Bottom of the lowest band, from local energies, in a face-centred cubic lattice with space group F4̄3c

A particle in the infinite continuum has H = −∇² + V, where

V = −4 C₁ − C₂
C₁ = sin 2x sin 2y sin 2z
C₂ = cos 5x cos 3y cos z − cos 5x cos y cos 3z + cyclic

Lengths are in units of a/2π and energies of (2πħ/a)²/2m, for a cube of side a. Reciprocal vectors G = (h, j, l) have integer entries that are all even or all odd, and |G|² = h² + j² + l². Bound the least energy E₀, which is measured from V's mean. “+ cyclic” adds the two images, under x → y → z → x, of all the terms before it in its sum.

Bounds and percentage ranges are rounded outwards (lower limits down, upper ones up). Percentages come from the printed numbers.

Term by term V ≥ −(4×1 + 1×6) = −10, and subdividing the cell proves V ≥ v = −4.01. To improve on E₀ ≥ −4.01, write H = (∇ + ∇S)†·(∇ + ∇S) + ε, with S real and periodic. Here ε = V + ∇²S − |∇S|² is the local energy of exp(−S). The first term is nonnegative and annihilates exp(−S), so min ε ≤ E₀ ≤ max ε (Barta).

Build S from C₁. Each symmetrized wave C below has −∇²C = tC, so its coefficient in ∇Cᵢ·∇Cⱼ is that in CᵢCⱼ times (tᵢ + tⱼ − t)/2.

wave | t | size at most
C₁ | 12 | 1
C₂ | 35 | 6
C₃ = cos 4x + cos 4y + cos 4z | 16 | 3
C₄ = cos(4x + 4y) + cos(4x − 4y) + cyclic | 32 | 6
C₅ = cos 4x cos 4y cos 4z | 48 | 1

C₁² = 1/8 − (1/8) C₃ + (1/16) C₄ − (1/8) C₅, so |∇C₁|² = 3/2 − (1/2) C₃ − (1/4) C₄ + (3/2) C₅

For S = s₁C₁, ε has mean −1.5 s₁², and its terms include C₁ times −4 − 12 s₁ and C₂ times −1.

The coefficient −1/3 would make ∇²S cancel those terms of V. Tuned for a term-by-term estimate, S = −0.33 C₁ gives
ε = −0.16335 − 0.04 C₁ − C₂ + 0.05445 C₃ + 0.027225 C₄ − 0.16335 C₅.
The waves add up to at most 6.5301 in size, so E₀ ≥ −6.694, which is no better than v.

Tuned for the true minimum, S = −0.25 C₁ gives
ε = −0.09375 − C₁ − C₂ + 0.03125 C₃ + 0.015625 C₄ − 0.09375 C₅.
Subdivision proves −3.135 ≤ ε ≤ 2.90 everywhere.

Since min ε is concave in S, it can be maximized numerically, and then proved by subdivision. The listed waves join S in order of their terms' sizes in the last ε above. The shortfall is measured from the upper end of −0.1888 ≤ E₀ ≤ −0.1887, which Ritz's method and a Schur complement give in 444 fully symmetric functions (the ground state is positive, so it has that symmetry).

waves in S | rounded coefficient of C₁ | E₀ ≥ | relative shortfall | time
C₁ | −0.26 | −3.135 | 1561% | 0.2 s
+ C₂, C₃ | −0.32 | −0.421 | 123% | 0.9 s
+ C₄, C₅ | −0.33 | −0.357 | 89% | 0.8 s
+ 5 more from the previous row's ε | −0.33 | −0.275 | 46% | 1.1 s

Add one wave to C₁ and optimize again. C₂ with a rounded coefficient of −0.027 gives E₀ ≥ −0.523 (removing 89% of the shortfall) and C₄ with 0.013 gives −2.533 (20%). C₃ and C₅ each remove little or nothing.

Second-order perturbation theory gives −4²×(1/8)/12 − 1²×(3/4)/35 ≈ −0.188095, which is provably too high, by 0.32% to 0.38% of |E₀|.